Diamagnetism and the Landau bound combined

(a) A particle in the plane has H = Π² + V, where Π = p − A and ħ = 2m = 1. The field curl A is B = 3r + 6, and V = 3r⁴ − 4r². Enclose its lowest energy E₀ over all angular momenta.
(b) As in (a), with V = 4r⁴ − 4r².

Bounds are rounded outwards (lower ones down, upper ones up). Gaps and percentages come from the rounded numbers as printed.

(a) As [Π₁, Π₂] = iB, Π² − B is a square. By the diamagnetic inequality also Π² ≥ div W − W² for any radial field W, with div W = W′ + W/r. Mixing them in shares θ and 1 − θ gives H ≥ U = V + θB + (1 − θ)(div W − W²).

θ = 1 has U = 3r⁴ − 4r² + 3r + 6, and
  U − 6 = 3r⁴ − 4r² + 3r = r(r − 2/3)²(3r + 4) + 11r/9 ≥ 0
so E₀ ≥ 6.

θ = 0 with W = 5r²/4 + 1/4 has
  U = 3r⁴ − 4r² + (−25r⁴/16 − 5r²/8 + 15r/4 − 1/16 + 1/(4r)) = 23r⁴/16 − 37r²/8 + 15r/4 − 1/16 + 1/(4r)
  r(U − 3/4) = 23r⁵/16 − 37r³/8 + 15r²/4 − 13r/16 + 1/4 = (r − 1)²[(25/256)(r − 8/5)² + 23r³/16 + 711r²/256] ≥ 0
so E₀ ≥ 3/4 = 0.75.

θ = 9/10 with W = 10r²/3 + 2/3 has
  U = 3r⁴ − 4r² + (9/10)(3r + 6) + (1/10)(−100r⁴/9 − 40r²/9 + 10r − 4/9 + 2/(3r)) = 17r⁴/9 − 40r²/9 + 37r/10 + 241/45 + 1/(15r)
  r(U − 249/40) = 17r⁵/9 − 40r³/9 + 37r²/10 − 313r/360 + 1/15 = (r − 4/5)²[(r − 1/6)²(17r/9 + 6053/1728) + 59r/3456 + 427/62208] + 143r⁴/960 + 403r³/9600 ≥ 0
so E₀ ≥ 249/40 = 6.225.

Upper bound. Take A azimuthal, of size r² + 3r. Radial states see the potential 4r⁴ + 6r³ + 5r². The state ψ = e^(−a²r²/2) has ⟨rⁿ⁺²⟩/⟨rⁿ⟩ = (n + 2)/(2a²) and ⟨r⟩ = √π/(2a), and kinetic energy a². So ⟨H⟩ = a² + 8/a⁴ + 9√π/(2a³) + 5/a², which has a minimum near a = 1.97, and a = 2 gives E₀ ≤ 4 + 1/2 + 9√π/16 + 5/4 = 23/4 + 9√π/16 < 6.748.

So 6.225 ≤ E₀ ≤ 6.748, a gap of 7.1% of ⟨Π²⟩ (7.37). Numerically (uncertified) E₀ ≈ 6.7208. On the same scale the lower bounds 6.000, 0.750 and 6.225 miss it by 9.8%, 81% and 6.7%, and the upper by 0.37%.

(b) θ = 1 has U = 4r⁴ − 4r² + 3r + 6, and
  U − 6 = 4r⁴ − 4r² + 3r = r(r − 2/3)²(4r + 16/3) + 4r²/3 + 17r/27 ≥ 0
so E₀ ≥ 6.

θ = 0 with W = 5r²/3 + 1/6 has
  U = 4r⁴ − 4r² + (−25r⁴/9 − 5r²/9 + 5r − 1/36 + 1/(6r)) = 11r⁴/9 − 41r²/9 + 5r − 1/36 + 1/(6r)
  r(U − 3/2) = 11r⁵/9 − 41r³/9 + 5r² − 55r/36 + 1/6 = (r − 1)²[(r − 1/4)²(11r/9 + 8/3) + 7r²/18 + r/16] + 11r³/36 ≥ 0
so E₀ ≥ 3/2 = 1.5.

θ = 9/10 with W = 4r² + 1 has
  U = 4r⁴ − 4r² + (9/10)(3r + 6) + (1/10)(−16r⁴ − 8r² + 12r − 1 + 1/r) = 12r⁴/5 − 24r²/5 + 39r/10 + 53/10 + 1/(10r)
  r(U − 127/20) = 12r⁵/5 − 24r³/5 + 39r²/10 − 21r/20 + 1/10 = (r − 2/3)²[(405/128)(r − 4/15)² + 12r³/5 + 23r²/640] + 7r³/80 + r²/360 ≥ 0
so E₀ ≥ 127/20 = 6.35.

Upper bound. Take A azimuthal, of size r² + 3r. Radial states see the potential 5r⁴ + 6r³ + 5r². The state ψ = e^(−a²r²/2) has ⟨rⁿ⁺²⟩/⟨rⁿ⟩ = (n + 2)/(2a²) and ⟨r⟩ = √π/(2a), and kinetic energy a². So ⟨H⟩ = a² + 10/a⁴ + 9√π/(2a³) + 5/a², which has a minimum near a = 2.00, and a = 2 gives E₀ ≤ 4 + 5/8 + 9√π/16 + 5/4 = 47/8 + 9√π/16 < 6.873.

So 6.350 ≤ E₀ ≤ 6.873, a gap of 7.1% of ⟨Π²⟩ (7.37). Numerically (uncertified) E₀ ≈ 6.8459. On the same scale the lower bounds 6.000, 1.500 and 6.350 miss it by 11%, 73% and 6.7%, and the upper by 0.37%.